Solvable potentials from below for a well between two plateaus

(a) A particle on the line has H = −d²/dx² + V with V = 4 tanh⁴x + (1/2) tanh³x (ħ²/2m = 1). E₀ < E₁ < … are its levels. Bound the first levels from below, each by its own solvable potential, and enclose the spacing E₁ − E₀.
(b) As in (a), with V = 20 tanh⁴x + (1/2) tanh³x.

Bounds are rounded outwards (lower ones down, upper ones up). Percentages and bounds on E₁ − E₀ come from the rounded numbers as printed.

(a) Put t = tanh x ∈ (−1, 1), so that t′ = 1 − t² and V = 4t⁴ + t³/2, which tends to 7/2 on the left and 9/2 on the right.

By the min–max principle, V ≥ V₀ + C everywhere puts each level at least C above the matching level of V₀. The best V₀ can differ for each n.

Level n = 0. The Rosen–Morse potential V₀ = 2t² + t/10 has levels eₙ = 2 − (1 − n)² − (1/400)/(1 − n)² while 1 − n > √5/10, and a continuum from 19/10. Since
  V − V₀ + 3/10 = 4t⁴ + t³/2 − 2t² − t/10 + 3/10 = 4(t² + t/16 − 1/4)² + (t + 1)(13/320 − t/64) + 3/320 ≥ 0
min–max gives E₀ ≥ 399/400 − 3/10 = 279/400.

Level n = 1. The Rosen–Morse potential V₀ = 187t²/36 + 11t/36 has levels eₙ = 187/36 − (11/6 − n)² − (121/5184)/(11/6 − n)² while 11/6 − n > √22/12, and a continuum from 44/9. Since
  V − V₀ + 43/25 = 4t⁴ + t³/2 − 187t²/36 − 11t/36 + 43/25 = 4(t² + t/16 − 13/20)² + (t + 1)(17/576 − 29t/2880) + 7/14400 ≥ 0
min–max gives E₁ ≥ 16079/3600 − 43/25 = 9887/3600.

Upper bounds. The eigenvalues of H on any two-dimensional subspace, its Ritz values, lie above E₀ and E₁ in turn. Take φ = e^(−x/4) (sech x)^(3/4) and the orthogonal χ = (t + 1/3)φ. Matrix elements are taken as (g, Hh) = ∫(g′h′ + Vgh). Averaging over the normalized φ², (n + 3/2)⟨tⁿ⁺¹⟩ = n⟨tⁿ⁻¹⟩ − (1/2)⟨tⁿ⟩, so ⟨t⟩ = −1/3, ⟨t²⟩ = 7/15, ⟨t³⟩ = −9/35, ⟨t⁴⟩ = 107/315, ⟨t⁵⟩ = −151/693 and ⟨t⁶⟩ = 835/3003. Then
  (φ, Hφ) = ⟨4t⁴ + t³/2 + 9t²/16 + 3t/8 + 1/16⟩ = 428/315 − 9/70 + 21/80 − 1/8 + 1/16 = 901/630
  (φ, Hχ) = ⟨4t⁵ + 11t⁴/6 + 71t³/48 + 13t²/16 − 9t/16 − 11/48⟩ = −604/693 + 1177/1890 − 213/560 + 91/240 + 3/16 − 11/48 = −3032/10395
  (χ, Hχ) = ⟨4t⁶ + 19t⁵/6 + 553t⁴/144 + 65t³/36 − 71t²/24 − 11t/12 + 121/144⟩ = 3340/3003 − 2869/4158 + 8453/6480 − 13/28 − 497/360 + 11/36 + 121/144 = 416632/405405
  ‖χ‖² = ⟨t² + 2t/3 + 1/9⟩ = 7/15 − 2/9 + 1/9 = 16/45
The Ritz values solve (E − 901/630)(E − 52079/18018) = 574564/2401245, so E₀ ≤ 64873/30030 − √((32888/45045)² + 574564/2401245) < 1.29 and E₁ ≤ 64873/30030 + √((32888/45045)² + 574564/2401245) < 3.04.

So 0.69 ≤ E₀ ≤ 1.29 and 2.74 ≤ E₁ ≤ 3.04, which gives 1.45 ≤ E₁ − E₀ ≤ 2.35. Numerically (not certified) the levels are 1.043 and 3.023, so the lower bounds 0.69 and 2.74 miss by 18% and 14% of the first spacing.

(b) Put t = tanh x ∈ (−1, 1), so that t′ = 1 − t² and V = 20t⁴ + t³/2, which tends to 39/2 on the left and 41/2 on the right.

Level n = 0. The Rosen–Morse potential V₀ = 6t² has levels eₙ = 6 − (2 − n)² while 2 − n > 0, and a continuum from 6. Since
  V − V₀ + 1/2 = 20t⁴ + t³/2 − 6t² + 1/2 = (t + 2/5)²[20(t − 31/80)² + 187/1600] + (2/25)(t − 1/10)² ≥ 0
min–max gives E₀ ≥ 2 − 1/2 = 3/2.

Level n = 1. The Rosen–Morse potential V₀ = 63t²/4 has levels eₙ = 63/4 − (7/2 − n)² while 7/2 − n > 0, and a continuum from 63/4. Since
  V − V₀ + 13/4 = 20t⁴ + t³/2 − 63t²/4 + 13/4 = 20(t² + t/80 − 2/5)² + (79/320)(t + 32/79)² + 3/316 ≥ 0
min–max gives E₁ ≥ 19/2 − 13/4 = 25/4.

Level n = 2. The Rosen–Morse potential V₀ = 546t²/25 has levels eₙ = 546/25 − (21/5 − n)² while 21/5 − n > 0, and a continuum from 546/25. Since
  V − V₀ + 31/5 = 20t⁴ + t³/2 − 546t²/25 + 31/5 = 20(t² + t/80 − 11/20)² + (251/1600)(t + 220/251)² + 37/1255 ≥ 0
min–max gives E₂ ≥ 17 − 31/5 = 54/5.

Upper bounds. Take φ = (sech x)^(5/2) and the orthogonal χ = tφ. Averaging over the normalized φ², (n + 5)⟨tⁿ⁺¹⟩ = n⟨tⁿ⁻¹⟩, so ⟨t⟩ = 0, ⟨t²⟩ = 1/6, ⟨t³⟩ = 0, ⟨t⁴⟩ = 1/16, ⟨t⁵⟩ = 0 and ⟨t⁶⟩ = 1/32. Then
  (φ, Hφ) = ⟨20t⁴ + t³/2 + 25t²/4⟩ = 5/4 + 25/24 = 55/24
  (φ, Hχ) = ⟨20t⁵ + t⁴/2 + 35t³/4 − 5t/2⟩ = 1/32
  (χ, Hχ) = ⟨20t⁶ + t⁵/2 + 49t⁴/4 − 7t² + 1⟩ = 5/8 + 49/64 − 7/6 + 1 = 235/192
  ‖χ‖² = ⟨t²⟩ = 1/6
The Ritz values solve (E − 55/24)(E − 235/32) = 3/512, so E₀ ≤ 925/192 − √((485/192)² + 3/512) < 2.30 and E₁ ≤ 925/192 + √((485/192)² + 3/512) < 7.35.

So 1.50 ≤ E₀ ≤ 2.30 and 6.25 ≤ E₁ ≤ 7.35, which gives 3.95 ≤ E₁ − E₀ ≤ 5.85. Numerically (not certified) the levels are 2.212, 7.273 and 12.443, so the lower bounds 1.50, 6.25 and 10.80 miss by 14%, 20% and 32% of the first spacing.